An electron around a charged core in a spherical shell with a Robin wall: local-energy bounds

In effective atomic units, H = −½∇² − 1/r acts in the 3D continuum region 0.5 < r < 1.5, with ∂ψ/∂r = 0.25ψ at r = 0.5 and ψ = 0 at r = 1.5. Bound E, the lowest level with ℓ = 1, from both sides. Levels are counted within that sector.

Bounds, including intermediate ones, are rounded outwards (lower ones down, upper ones up). Gaps and shortfalls come from the printed numbers.

Since −1/r ≥ −2, and the lowest level without it is at least 4.252, E ≥ 2.252.

Put r = 0.5 + x and write the radial function as f(x)/r. On 0 < x < 1,
  Hf = [−(1 + 4x + 4x²)f″ + (4 − 8x)f]/(2 + 8x + 8x²).
The boundary conditions are f′(0) = (9/4)f(0) and f(1) = 0. If f > 0 inside, E lies between the extremes of the local energy e = Hf/f (Barta). For e to stay finite, f needs f″(1) = 0.

For f = a₀ + a₁x + a₂x² + a₃x³ that means 9a₀ − 4a₁ = 0, a₀ + a₁ + a₂ + a₃ = 0 and a₂ + 3a₃ = 0, so f = 8 + 18x − 39x² + 13x³ = (1 − x)(8 + 26x − 13x²). Then e = (55 + 176x + 26x² + 52x³)/(8 + 58x + 123x² + 52x³ − 52x⁴), which is least at x = 1 and greatest at x = 0, so 103/63 ≤ E ≤ 6.875.

Degree 4 allows:
  f = (1 − x)(4 + 13x + 7x² − 9x³) = 4 + 9x − 6x² − 16x³ + 9x⁴,
  f′ = 9 − 12x − 48x² + 36x³,
  f″ = −12 − 96x + 108x²,
  (2 + 8x + 8x²)·Hf = 28 + 148x + 228x² − 64x³ − 268x⁴ − 72x⁵,
  e = (14 + 88x + 202x² + 170x³ + 36x⁴)/(4 + 29x + 75x² + 71x³ − 8x⁴ − 36x⁵).
Expand both polynomials in x^j(1 − x)^(5 − j):
j | numerator | denominator | ratio
0 | 14 | 4 | 3.500
1 | 158 | 49 | 3.224
2 | 694 | 231 | 3.004
3 | 1444 | 510 | 2.831
4 | 1404 | 495 | 2.836
5 | 510 | 135 | 3.778
The denominators are positive, so f has no other zero and e is a weighted mean of the ratios. Rows 3 and 5 prove 2.831 ≤ E ≤ 3.778.

Degree 6 does better:
  f = (1 − x)(12 + 39x + 26x² − 31x³ − 7x⁴ + 6x⁵) = 12 + 27x − 13x² − 57x³ + 24x⁴ + 13x⁵ − 6x⁶,
  f′ = 27 − 26x − 171x² + 96x³ + 65x⁴ − 36x⁵,
  f″ = −26 − 342x + 288x² + 260x³ − 180x⁴,
  (2 + 8x + 8x²)·Hf = 74 + 458x + 916x² − 168x³ − 1460x⁴ − 460x⁵ + 592x⁶ + 48x⁷,
  e = (37 + 266x + 724x² + 640x³ − 90x⁴ − 320x⁵ − 24x⁶)/(12 + 87x + 230x² + 229x³ − 27x⁴ − 146x⁵ − 4x⁶ + 24x⁷).
Expand both polynomials in x^j(1 − x)^(7 − j):
j | numerator | denominator | ratio
0 | 37 | 12 | 3.0833
1 | 525 | 171 | 3.0702
2 | 3097 | 1004 | 3.0847
3 | 9545 | 3104 | 3.0751
4 | 16325 | 5349 | 3.0520
5 | 15257 | 5004 | 3.0490
6 | 7101 | 2295 | 3.0941
7 | 1233 | 405 | 3.0444
Rows 7 and 6, rounded outwards, prove 3.0444 ≤ E ≤ 3.0942. Subdivision sharpens that to 3.0444 ≤ E ≤ 3.0834, with e least at x = 1.

The next level in the sector is Δ ≈ 10.5 higher. Polynomials fitted to flatten e about a numerical solution's energy, checked exactly, give:
degree | lower | upper | gap/Δ | seconds
5 | 2.98 | 3.17 | 0.018 | 0.01
7 | 3.0655 | 3.0718 | 6.0e-4 | 0.01
9 | 3.06835 | 3.06872 | 3.5e-5 | 0.02
11 | 3.068510 | 3.068551 | 3.9e-6 | 0.02
14 | 3.0685295 | 3.0685308 | 1.2e-7 | 0.02

At E ≈ 3.0685 the eigenfunction's series begins 1 + 2.25x − 1.07x² − 4.80x³ + 2.36x⁴ − 0.405x⁵, and f/12 begins 1 + 2.25x − 1.08x² − 4.75x³ + 2x⁴ + 1.08x⁵. The printed f of degree 6 has ⟨r⟩ ≈ 0.8898, against 0.8900 for the eigenfunction (both uncertified). Its bounds are 0.0037 Δ apart, while its mean energy is only 2.2e-7 Δ above E (from unrounded values). The comparison bound falls short of the best upper bound by 0.078 Δ (potential's minimum).

The sector's lowest level of H + g/r is concave in g, with slope ⟨1/r⟩. Local-energy bounds put it above 3.18766 at g = 0.1, above 2.94924 at g = −0.1 and below 3.06854 at g = 0. The two chords give 1.1912 ≤ ⟨1/r⟩ ≤ 1.1930.